Lower bounds from smaller clusters, for charges (+3, −2, −2, +3) of masses (∞, 5, 3, 1) in a plane

Four point charges move in a continuous plane, with H = Σ pᵢ²/2mᵢ + Σᵢ<ⱼ qᵢqⱼ/rᵢⱼ and ħ = 1. Particles 1 to 4 have charges +3, −2, −2, +3 and masses ∞, 5, 3, 1. E is the bottom of the spectrum. Labels such as 12 name groups of particles. Bound E by splitting H.

Bounds are rounded outwards (lower ones down, upper ones up). Gaps, and percentages of them, come from the printed numbers.

If H is split into pieces, E is at least the sum of their ground energies. An attraction −g/r with kinetic energy νk²/2, where the momentum k is conjugate to the separation, has the ground energy −2g²/ν. An isolated pair has ν = 1/mᵢ + 1/mⱼ:
attracting pairs | g | ν | energy alone
12 | 6 | 0.2 | −360
13 | 6 | 1/3 | −216
24 | 6 | 1.2 | −60
34 | 6 | 4/3 | −54

Drop the repulsions (14, 23) and divide each particle's kinetic energy equally among its attractions. Rounded down, the pairs get ν₁₂ = 0.1; ν₁₃ = 1/6; ν₂₄ = 0.6; ν₃₄ = 2/3, so E ≥ −2[36/0.1 + 36/(1/6) + 36/0.6 + 36/(2/3)] = −1380.0. Better, particle 2 gives all to 12; 3 gives all to 13; 4 gives 0.5 to 24 and 0.5 to 34. Then ν₁₂ = 0.2; ν₁₃ = 1/3; ν₂₄ = ν₃₄ = 0.5, and E ≥ −2[36/0.2 + 36/(1/3) + 2 × 36/0.5] = −864.0.

Any combination Σcₙpₙ with cⱼ − cᵢ = 1 (and c₁ = 0) is conjugate to the separation of i and j. A semidefinite program picks
k₁₂ = p₂ + 0.01p₃ + 0.19p₄, ν₁₂ = 0.195
k₁₃ = 0.01p₂ + p₃ + 0.21p₄, ν₁₃ = 0.309
k₂₄ = −0.08p₂ + 0.05p₃ + 0.92p₄, ν₂₄ = 0.627
k₃₄ = 0.02p₂ − 0.18p₃ + 0.82p₄, ν₃₄ = 0.652
To three decimals, Σνk² is 0.199p₂² + 0.332p₃² + 0.99p₄² + 0.004p₂·p₄ − 0.004p₃·p₄, and twice the kinetic energy is 0.2p₂² + 0.333p₃² + p₄². Unrounded, the latter minus the former is positive semidefinite. So E ≥ −2[36/0.195 + 36/0.309 + 36/0.627 + 36/0.652] ≥ −827.6.

A triple can also keep part of a repulsion. Each takes a positive part of the kinetic form, which fixes its three ν (rounded here, with their shares of the isolated values; the rest of each is spent in triples that lack that pair). Its energy is at least inf (hφ)/φ for its Hamiltonian h and any φ > 0 (Barta). Here log φ is a polynomial of 255 terms in compactified distances, and Bernstein expansions verify the infimum. With optimized shares:
123: potential −3.54/r₁₂ − 4.26/r₁₃ + 4/r₂₃, with ν₁₂ = 0.1146 (57%), ν₁₃ = 0.1932 (58%), ν₂₃ = 0.2752 (52%). Its pair 12 alone would have −218.7, and the triple is above −231.41.
124: potential −2.46/r₁₂ − 6/r₂₄ + 5.76/r₁₄, with ν₁₂ = 0.08523 (43%), ν₂₄ = 0.49777 (41%), ν₁₄ = 0.27149 (27%). Its pair 24 alone would have −144.6, and the triple is above −146.42.
134: potential −1.74/r₁₃ − 6/r₃₄ + 3.24/r₁₄, with ν₁₃ = 0.1370 (41%), ν₃₄ = 1.0596 (79%), ν₁₄ = 0.6338 (63%). Its pair 34 alone would have −67.95, and the triple is above −68.89.
No attraction goes to 234. So E ≥ −231.41 − 146.42 − 68.89 ≥ −446.8.

From above, 200 correlated Gaussians give E ≤ −427.7, in ball arithmetic. Relative to that energy:
pieces | E ≥ | gap | seconds
pairs, equal shares | −1380.0 | 223% | –
pairs, tuned shares | −864.0 | 102% | –
pairs, mixed momenta | −827.6 | 94% | 0.04
triples | −446.8 | 4.5% | 140
Thus −446.8 ≤ E ≤ −427.7, from the row for triples. Triples close 95% of the gap that pairs leave.

The rest is uncertified. The triples' own trial energies add up to −441.9, so up to about 26% of their gap comes from bounding them, and the rest from the splitting. With the repulsions dropped, the best triples would give about −805. In the Gaussian state the repulsion is 90.9 (14) and 118 (23), or 52% of the pairs' gap of 399.9. Each triple's mean in that state exceeds its bound. The last column is the loss, relative to |E|, of the best splitting without that triple and its copies.
triple | mean | excess, over all copies | loss without it
123 | −225.46 | 5.95 | 33%
124 | −139.17 | 7.25 | 19%
134 | −63.14 | 5.75 | 9.7%

The relaxations' optimal ⟨1/r⟩, beside the Gaussian state's:
pairs | coupling | pairs' optimum | triples' optimum | Gaussians
12 | −6 | 123 | 110 | 113
13 | −6 | 77.7 | 41 | 41.3
14 | +9 | dropped | 10 | 10.1
23 | +4 | dropped | 25 | 29.6
24 | −6 | 38.3 | 14 | 10.5
34 | −6 | 36.8 | 17 | 12.8